Moment hierarchy for a compass–Heisenberg-type model on a six-coordinated trigonal net, K = (−1, −1), J = −0.1

Spins 1/2 with Pauli matrices σ = (X, Y, Z) sit on an infinite six-coordinated trigonal net. Its 3D cell has three sites (A1 to A3), and A3(0,0,1) is A3 shifted by (0,0,1) cells. Each cell's nine bonds form two symmetry classes:
class 1, K₁ = −1: x-bonds A1–A2, A1–A3(0,0,1), A2–A3 (making chains)
class 2, K₂ = −1: y-bonds A1–A2(0,−1,1), A1–A3(−1,−1,0), A2–A3(−1,0,1); z-bonds A1–A2(−1,−1,1), A1–A3(−1,0,0), A2–A3(0,1,1) (making separate nets)
H = Σ K σᵞᵢσᵞⱼ + J Σ σᵢ·σⱼ counts each bond once, with J = −0.1. Here γ is the bond's own axis. Bound the ground-state energy per site, e.

Bounds and proved ranges are rounded outwards (lower ends down, upper ends up). Gaps and percentages come from the printed numbers.

Let k₁, k₂ be the means of ⟨σᵞσᵞ⟩ over each class and c₁, c₂ those of ⟨σ·σ⟩ over each class. Then e = −k₁ − 2k₂ − 0.1 c₁ − 0.2 c₂. A symmetry that permutes the bonds' axes permutes X, Y and Z with them, by a rotation that includes time reversal if the permutation is odd. One bond is diagonal in Bell states, with levels 1.3, 0.9, −1.1, −1.1. Term by term, e ≥ −3 × 1.1 = −3.3000.

Any state bounds e from above. These repeat a unit along the given cell vectors, perhaps with commuting or disjoint gates on top, so that interval arithmetic can evaluate them on the infinite lattice.
optimized unit | repeated by | e ≤
three unentangled spins | (1,0,0) (0,1,0) (0,0,1) | −1.3 + 10⁻⁶
three spins with 9 commuting gates exp(−iθSᶻSᶻ), one a bond, in local axes | (1,0,0) (0,1,0) (0,0,1) | −1.4883
one 12-site cluster | (1,2,0) (1,0,1) (1,0,−1) | −1.4014
one 12-site cluster joined by three 4-site gates | (1,2,0) (1,0,1) (1,0,−1) | −1.4581

The matrix ⟨P†Q⟩ over any list of operators is positive semidefinite in every state. A ground state averaged over symmetries keeps its energy, so entries can be equated under translations and 6 point operations, and many vanish or coincide by spin symmetries and time reversal. Optimizing over the remaining entries, or moments, is a semidefinite program, whose dual certificate is verified in interval arithmetic. The list is centred on A1, with 1 included, and reach is the sum of an operator's sites' distances from the centre, in bonds. For example, with A1, A2, A2(0,−1,1), A3(−1,0,0) as sites 0 to 3, the matrix's real part includes
P \ Q | X₀ | X₁ | X₂ | iZ₀Y₂ | iZ₀Y₃
X₀ | 1 | k₁ | ⟨X₀X₂⟩ | k₂ | ⟨Y₀Y₃⟩
X₁ | k₁ | 1 | ⟨X₁X₂⟩ | 0 | 0
X₂ | ⟨X₀X₂⟩ | ⟨X₁X₂⟩ | 1 | −⟨Y₀Y₃⟩ | 0
iZ₀Y₂ | k₂ | 0 | −⟨Y₀Y₃⟩ | 1 | ⟨Y₂Y₃⟩
iZ₀Y₃ | ⟨Y₀Y₃⟩ | 0 | 0 | ⟨Y₂Y₃⟩ | 1

rung | operators added (how many) | moments | e ≥ | relative gap to −1.4883 | uncertified k₁, k₂, c₁, c₂ | seconds
1 | X, Y, Z to reach 1 (21); H's own bond strings to reach 1 (18) | 29 | −1.9583 | 32% | 0.57, 0.57, 0.84, 0.84 | <0.1
2 | X, Y, Z to reach 3 (375) | 657 | −1.9419 | 30% | 0.54, 0.57, 0.90, 0.80 | 1
3 | other Pauli strings on bonds to reach 1 (36) | 657 | −1.6473 | 11% | 0.47, 0.47, 0.82, 0.82 | 1
4 | other Pauli strings on bonds to reach 4 (336) | 3959 | −1.6402 | 10% | 0.46, 0.46, 0.84, 0.85 | 21

Starting from rung 3's −1.6473, each group of operators is either dropped or extended by one shell, and the extensions' gains were used to choose rung 4:
operators | e ≥ if dropped | next reach (how many) | moments | e ≥ if extended
X, Y, Z | −1.9582 | not run | – | –
H's own bond strings | −1.6473 | 3 (108) | 2231 | −1.6473
other Pauli strings on bonds | −1.9419 | 3 (216) | 2734 | −1.6404
Dropping X, Y, Z costs most, 0.3109 or 196% of that rung's gap. Of the extensions that were run, that of other Pauli strings on bonds gains most, 0.0069 or 4.3% of that rung's gap.

Rung 4 raises the −3.3000 found by hand to −1.6402, with a separate certificate that isn't printed. So −1.6402 ≤ e ≤ −1.4883, which is 0.1883 to 0.3402 below the unentangled state's −1.3. Diagonalizing 12 sites with periods (2,0,0) (1,2,0) (0,0,1) gives an uncertified −1.5654. Minimizing and maximizing a mean under rung 3 and e ≤ −1.4883 bounds it too.
symmetry-averaged mean | rung 4, uncertified | best trial state | proved range
k₁ | 0.460 | 0.177 | 0.024 to 0.952
k₂ | 0.463 | 0.522 | 0.124 to 0.613
c₁ | 0.844 | 0.899 | not run
c₂ | 0.851 | 0.883 | 0.085 to 0.989

At other values of J, rung 3 and a state with commuting gates, its repeating unit and angles chosen afresh for each row, give these bounds, beside the rung's uncertified means:
J | e ≥ | e ≤ | relative gap | k₁ | k₂ | c₁ | c₂
−0.7 | −3.3054 | −3.1896 | 3.6% | 0.41 | 0.44 | 0.96 | 0.95
−0.5 | −2.7366 | −2.6088 | 4.9% | 0.42 | 0.45 | 0.94 | 0.94
−0.3 | −2.1794 | −2.0382 | 6.9% | 0.44 | 0.46 | 0.92 | 0.91
0.1 | −1.3392 | −1.1518 | 16% | 0.47 | 0.47 | 0.26 | 0.25
0.3 | −1.2524 | −1.0217 | 23% | 0.38 | 0.46 | −0.04 | 0.09
0.7 | −1.6805 | −1.4110 | 19% | −0.09 | 0.06 | −0.90 | −0.73